Handy–Bessis bounds for the potential 2/r + r⁴ inside a hard wall at r = 3 (three dimensions, ℓ = 2)

A particle in three dimensions has H = ½p² + V(r) inside a hard wall at r = 3, with V = 2/r + r⁴ and ħ = m = 1. Its angular momentum is ℓ = 2. Bound the lowest level of this sector, E₀.

Bounds, including derived ones, are rounded outwards (lower ones down, upper ones up). Widths and widening factors come from the printed numbers.

The reduced radial function u obeys −0.5u″ + Uu = Eu, with U = 3r⁻² + 2r⁻¹ + r⁴, and vanishes at the origin like r³. The lowest state has no node, so μₜ = ∫rᵗ Gu dr, with G = r³, are the moments of a positive measure. For a test function Gh, (H − E)Gh = GR with
  R = −0.5h″ − 3r⁻¹h′ + (r⁴ + 2r⁻¹ − E)h.
At E = E₀, ∫GRu dr = −σh(3), where σ = 0.5r³ |u′| at r = 3. Taking h = rᵗ gives
  μₜ₊₄ − Eμₜ + 2μₜ₋₁ − 0.5t(t + 5)μₜ₋₂ + σ·3ᵗ = 0
With μ₀ = 1, in terms of E, μ₁, μ₋₁, μ₂, μ₃ and μ₄,
  σ = E − 2μ₋₁ − μ₄
  μ₅ = −2 − 3E + Eμ₁ + 9μ₋₁ + 3μ₄
  μ₆ = 7 − 9E − 2μ₁ + 18μ₋₁ + Eμ₂ + 9μ₄
  μ₇ = −27E + 12μ₁ + 54μ₋₁ − 2μ₂ + Eμ₃ + 27μ₄

Their Hankel matrix must be positive, also when weighted by 3r⁻¹ − 1. For instance,
  μ₃μ₅ − μ₄² = −2μ₃ − 3Eμ₃ + Eμ₁μ₃ + 3μ₃μ₄ + 9μ₃μ₋₁ − μ₄² ≥ 0
  μ₄μ₆ − μ₅² = −4 − 12E − 9E² + 4Eμ₁ + 6E²μ₁ + 19μ₄ + 9Eμ₄ + 36μ₋₁ + 54Eμ₋₁ − E²μ₁² − 2μ₁μ₄ − 6Eμ₁μ₄ − 18Eμ₁μ₋₁ + Eμ₂μ₄ − 36μ₄μ₋₁ − 81μ₋₁² ≥ 0
Where that fails, some h has R > 0 and is not negative at a wall, which the integral above forbids at E₀. At E = 7,
  h = r² − 4r + 4.2
  h′ = 2r − 4
  h″ = 2
  R = r⁶ − 4r⁵ + 4.2r⁴ − 7r² + 30r − 44.4 + 20.4r⁻¹
R is positive for 0 < r < 3, with minimum 0.15 at r ≈ 1.07. As h > 0 too, the local energy E + R/h exceeds E, and E₀ > 7 (Barta).
At E = 8.65,
  h = r⁸ − 16r⁷ + 106.3r⁶ − 378r⁵ + 770.2r⁴ − 890.7r³ + 553.6r² − 200.19r + 73.566
  h′ = 8r⁷ − 112r⁶ + 637.8r⁵ − 1890r⁴ + 3080.8r³ − 2672.1r² + 1107.2r − 200.19
  h″ = 56r⁶ − 672r⁵ + 3189r⁴ − 7560r³ + 9242.4r² − 5344.2r + 1107.2
  R = r¹² − 16r¹¹ + 106.3r¹⁰ − 378r⁹ + 761.55r⁸ − 750.3r⁷ − 449.895r⁶ + 3954.11r⁵ − 10852.564r⁴ + 18694.955r³ − 20433.64r² + 13527.2435r − 4911.9259 + 747.702r⁻¹
R is positive for 0 < r < 3, with minimum 0.0076 at r ≈ 1.22. Also h > 0, so E₀ > 8.65.
At E = 11,
  h = r⁴ − 6r³ + 11.5r² − 5.8r − 2.32
  h′ = 4r³ − 18r² + 23r − 5.8
  h″ = 12r² − 36r + 23
  R = r⁸ − 6r⁷ + 11.5r⁶ − 5.8r⁵ − 13.32r⁴ + 68r³ − 156.5r² + 158.8r − 66.58 + 12.76r⁻¹
R is positive for 0 < r < 3, with minimum 0.070 at r ≈ 1.57. Here h(3) = 2.78, and h changes sign at r ≈ 1.79. Kept only where h < 0, so that hR < 0, the test function is a trial state of energy below E, so E₀ < 11.
At E = 8.77,
  h = r⁸ − 70r⁶ + 390r⁵ − 855r⁴ + 693r³ + 144r² − 305.5r − 86.2
  h′ = 8r⁷ − 420r⁵ + 1950r⁴ − 3420r³ + 2079r² + 288r − 305.5
  h″ = 56r⁶ − 2100r⁴ + 7800r³ − 10260r² + 4158r + 288
  R = r¹² − 70r¹⁰ + 390r⁹ − 863.77r⁸ + 695r⁷ + 705.9r⁶ − 3865.8r⁵ + 10502.15r⁴ − 17537.61r³ + 15513.12r² − 5348.765r − 863.026 + 744.1r⁻¹
R is positive for 0 < r < 3, with minimum 0.10 at r ≈ 1.45. Here h(3) = 50.3, and h changes sign at r ≈ 2.16, so E₀ < 8.77.
The table has the best bounds found as more moments are used, each with an exactly checked h. Diagonalization guides the search for E. The interval's width is relative to the first excitation energy in this sector, E₁ − E₀ ≈ 6.24.

moments up to | matrix size | E₀ | width | seconds
r⁴ | 3 | ≥ 2.8 | — | 0.02
r⁶ | 4 | ≥ 7.5 | — | 0.02
r⁸ | 5 | [7.9, 10.3] | 0.38 | 0.03
r¹⁰ | 6 | [8.45, 8.90] | 0.072 | 0.05
r¹² | 7 | [8.658, 8.75] | 0.015 | 0.07
r¹⁴ | 8 | [8.679, 8.6938] | 0.0024 | 0.07
r¹⁶ | 9 | [8.6883, 8.6906] | 3.7×10⁻⁴ | 0.1
r²⁰ | 11 | [8.689013, 8.689057] | 7.1×10⁻⁶ | 0.2
r²⁴ | 13 | [8.68902773, 8.6890286] | 1.4×10⁻⁷ | 0.2

With moments up to r¹⁰: without the matrix weighted by 3r⁻¹ − 1, only E₀ ≥ 4.0 is found. Leaving out the sign of σ widens the interval to [8.23, 8.90], by a factor of 1.5.

E₀ is concave in the coefficient of r⁻¹ in V, with slope ⟨r⁻¹⟩. The same method gives E₀ ≥ 8.1401155 at 1.4 and E₀ ≥ 9.2310575 at 2.6. The chords to E₀ ≤ 8.6890286 at 2 put ⟨r⁻¹⟩ in [0.903, 0.915], and diagonalization gives 0.909.

Let E* be the lowest level for ℓ = 3. With test functions r⁴ h, and now μₜ = ∫rᵗ r⁴ u dr and σ = 0.5r⁴ |u′| at r = 3,
  R = −0.5h″ − 4r⁻¹h′ + (r⁴ + 2r⁻¹ − E)h
  μₜ₊₄ − Eμₜ + 2μₜ₋₁ − 0.5t(t + 7)μₜ₋₂ + σ·3ᵗ = 0
  σ = E − 2μ₋₁ − μ₄
  μ₅ = −2 − 3E + Eμ₁ + 10μ₋₁ + 3μ₄
  μ₆ = 9 − 9E − 2μ₁ + 18μ₋₁ + Eμ₂ + 9μ₄
At E = 10.6,
  h = r⁶ − 40r⁴ + 130r³ − 42r² − 309.4r + 324.2
  h′ = 6r⁵ − 160r³ + 390r² − 84r − 309.4
  h″ = 30r⁴ − 480r² + 780r − 84
  R = r¹⁰ − 40r⁸ + 130r⁷ − 52.6r⁶ − 307.4r⁵ + 709.2r⁴ − 1458r³ + 1585.2r² + 1245.64r − 3677.32 + 1886r⁻¹
R is positive for 0 < r < 3, with minimum 0.37 at r ≈ 1.88. Also h > 0, so E* > 10.6.
At E = 11.24,
  h = r⁶ − 12r⁵ + 58.5r⁴ − 146r³ + 190.9r² − 115.2r + 18.756
  h′ = 6r⁵ − 60r⁴ + 234r³ − 438r² + 381.8r − 115.2
  h″ = 30r⁴ − 240r³ + 702r² − 876r + 381.8
  R = r¹⁰ − 12r⁹ + 58.5r⁸ − 146r⁷ + 179.66r⁶ + 21.68r⁵ − 701.784r⁴ + 2118.04r³ − 3724.716r² + 3866.648r − 2159.31744 + 498.312r⁻¹
R is positive for 0 < r < 3, with minimum 0.0095 at r ≈ 1.56. Here h(3) = 0.756, and h changes sign at r ≈ 0.246 and 2.17, so E* < 11.24.
Moments up to r²⁴ put E* in [11.07063388, 11.07063436], and E* − E₀ in [2.38160528, 2.38160663].